Error bounds on the quadrupole moment Θ_zz of LiNC

LiNC is linear, in the order Li–N–C along z. It has Li–N = 1.75 Å and N–C = 1.18 Å. Ĥ is the Coulomb Hamiltonian of 10 electrons (6 more are frozen) in 9 orbitals: 4σ² 5σ² 1π⁴ 6σ² of Hartree–Fock (RHF) in cc-pVDZ, and the span of their 4 most occupied MP2 natural virtuals. Its rounded integrals define a finite-basis problem, not the continuum one. Energies are in mEh, with totals counted from E(RHF) = −99.792 Eh. The Fock levels are 4σ −1140 (58% on N), 5σ −598 (76% on N), 1π −407 (65% on N), 6σ −394 (84% on C), 2π 425 (65% on C), 7σ 716 and 8σ 1209 (56% on C). Percentages are uncertified weights of orbitals on atoms and, below, of vectors in excitations i → a of the RHF determinant (only the largest are listed).

ψ is the lowest of 1436 ¹A₁ states (in C₂v), and A is the quadrupole moment Θ_zz, ½Σq(3z² − r²) over all charges q, about the centre of nuclear charge (in ea₀²). Operators are projected on these states. Enclose ⟨A⟩ in ψ from the means E, a and standard deviations σ, Δ of Ĥ, A in trial states φ: configuration interaction truncated by excitation rank. A sharp floor under the second level may be used. Bounds are rounded outwards. Widths are taken from the printed bounds; other table entries, intermediate steps and diagnostics use unrounded values.

As an exception, ratios quoted in the text come from the printed numbers. Bounds on sin θ and the margin after ± are rounded up, and the worst-case cos θ down.

The one-electron matrix of A has the rounded eigenvalues −8.49, −3.06 (×2), −2.09, −1.94, −0.76, 0.12, 0.38 (×2), and the nuclei and frozen electrons add 28.86. Filling the unrounded ones from either end with 5 pairs gives A₋ = −8.5 ≤ A ≤ A₊ = 25.3. Shell by shell, RHF gives 28.863 (nuclei and frozen electrons) − 2×0.434 (4σ) − 2×1.756 (5σ) − 4×0.282 (1π) − 2×7.096 (6σ) ≈ 9.16. The determinant's Δ² = 2×2.08² (6σ → 8σ) + 4×1.35² (1π → 2π) + 2×0.577² (4σ → 8σ) + 2×0.490² (5σ → 7σ) + 2×0.389² (5σ → 8σ) + … ≈ 4.17², and its σ² = 544² is 29% 1π² → 2π², 14% 4σ 1π → 2π 8σ and 11% 1π 6σ → 2π 8σ. The second ¹A₁ level (95% 1π → 2π), rounded down, is β = 311. A verified Cholesky factorization of Ĥ − β plus a rank-one term proves that only ψ lies below it (this step needs the whole matrix, and is not timed below).

Write ψ = φ cos θ + χ sin θ, with χ ⊥ φ. Any admixture of levels above β adds to the spread of φ's energy, so (Temple, Eckart) tan θ ≤ σ/(β − E), which for CISD is 190.2/(311 + 120.9): at worst, sin θ = 0.404 and cos θ = 0.9147. If B ⪰ 0 has mean b in φ, Cauchy–Schwarz gives ⟨B⟩ ≥ ⟨ψ|B|φ⟩²/b ≥ (b cos θ − Δ sin θ)²/b for a positive bracket (Weinhold). Here a = 9.00 and Δ = 3.759. For B = A + 8.5 the bracket is 17.50×0.9147 − 3.759×0.404 = 14.49, so ⟨A⟩ ≥ −8.5 + 14.49²/17.50 ≈ 3. For B = 25.3 − A the bracket is 16.30×0.9147 − 3.759×0.404 = 13.39, so ⟨A⟩ ≤ 25.3 − 13.39²/16.30 ≈ 15. Without Δ, the bound a ± (A₊ − A₋) sin θ = 9.00 ± 13.7 is 2.5 times as wide.

The same steps for each trial state, with the milliseconds taken to find it, give:
φ | dimension | ms | E | σ | a | Δ | sin θ ≤ | lower | upper
RHF | 1 | <0.1 | 0.0 | 544 | 9.16 | 4.17 | 0.869 | −7.1 | 24.2
CISD | 78 | 0.5 | −120.9 | 190 | 9.00 | 3.76 | 0.404 | 3.5 | 14.3
CISDT | 298 | 4 | −122.3 | 177 | 9.05 | 3.73 | 0.378 | 4.0 | 13.9
CISDTQ | 751 | 44 | −130.1 | 44.7 | 9.00 | 3.69 | 0.101 | 8.0 | 10.0
CISDTQ5 | 1163 | 180 | −130.3 | 32.5 | 9.01 | 3.69 | 0.0734 | 8.3 | 9.7
CISDTQ56 | 1380 | 310 | −130.4 | 6.07 | 9.01 | 3.69 | 0.0138 | 8.90 | 9.12

The RHF value, 9.164, is first excluded by CISDTQ56, and that proves that correlation in this space lowers ⟨A⟩ by 0.04 to 0.27 ea₀². ⟨A⟩ is positive, as CISD is the first to prove. The width at CISDTQ56 is 140% of 0.157, the distance from RHF's 9.164 to the uncertified true 9.007.

Diagonalization (uncertified) gives E₀ = −130.44 and ⟨A⟩ = 9.007, and locates the slack. For some of the trial states, the table compares the bound on sin θ that an exact E₀ would allow with the true value, and then shows what the error χ is made of and how much it changes ⟨A⟩:
φ | E − E₀ | Eckart's √((E − E₀)/(β − E₀)) | true sin θ | χ | unsigned cosine of χ and (A − a)φ | linear term, sin 2θ ⟨χ, Aφ⟩ | ⟨A⟩ − a
CISD | 9.6 | 0.15 | 0.057 | 69% quadruples | 0.051 | 0.022 | 0.011
CISDT | 8.1 | 0.14 | 0.051 | 86% quadruples | 0.087 | −0.033 | −0.042
CISDTQ | 0.37 | 0.030 | 0.0089 | 48% 5-fold excitations | 0.076 | 0.0050 | 0.0046
CISDTQ5 | 0.19 | 0.021 | 0.0061 | 93% 6-fold excitations | 0.042 | −0.0019 | −0.0021
CISDTQ56 | 0.0054 | 0.0035 | 0.00090 | 86% 7-fold excitations | 0.018 | 0.00012 | 0.00012

At CISDT, the bound on sin θ is 7.4 times the truth: it allows for an error only 441 above E₀, while the root-mean-square excitation is 3470. For CISDT, (A − a)φ is 85% singles and χ mainly quadruples, and taking the two as parallel overstates the linear term 11-fold.

With CISDTQ56's sin θ ≤ 0.0138, other observables are bounded too:
observable | range | RHF | a | Δ | lower | upper
dipole moment μ_z, Σqz over all charges q, about the centre of nuclear charge (in D) | [−34, 19.2] | −8.61 | −8.82 | 4.76 | −8.96 | −8.68
kinetic energy, ½Σp² over the 10 active electrons (in Eh) | [12.2, 31.3] | 16.16 | 16.25 | 2.42 | 16.18 | 16.33

Varying Li–N, with new orbitals, CISDTQ56 gives:
Li–N | β − E | σ | sin θ ≤ | range | a | Δ | lower | upper
1.50 Å | 443 | 6.18 | 0.0140 | [−8.6, 21.7] | 6.91 | 3.36 | 6.81 | 7.01
1.75 Å | 441 | 6.07 | 0.0138 | [−8.5, 25.3] | 9.01 | 3.69 | 8.90 | 9.12
2.00 Å | 441 | 6.16 | 0.0140 | [−8, 29.2] | 11.43 | 4.01 | 11.31 | 11.55
2.40 Å | 439 | 6.41 | 0.0146 | [−6.7, 36.1] | 15.96 | 4.52 | 15.82 | 16.10
2.80 Å | 437 | 6.54 | 0.0150 | [−4.6, 43.6] | 21.31 | 5.02 | 21.15 | 21.47

So ⟨A⟩ rises at each step from 1.50 Å to 2.80 Å.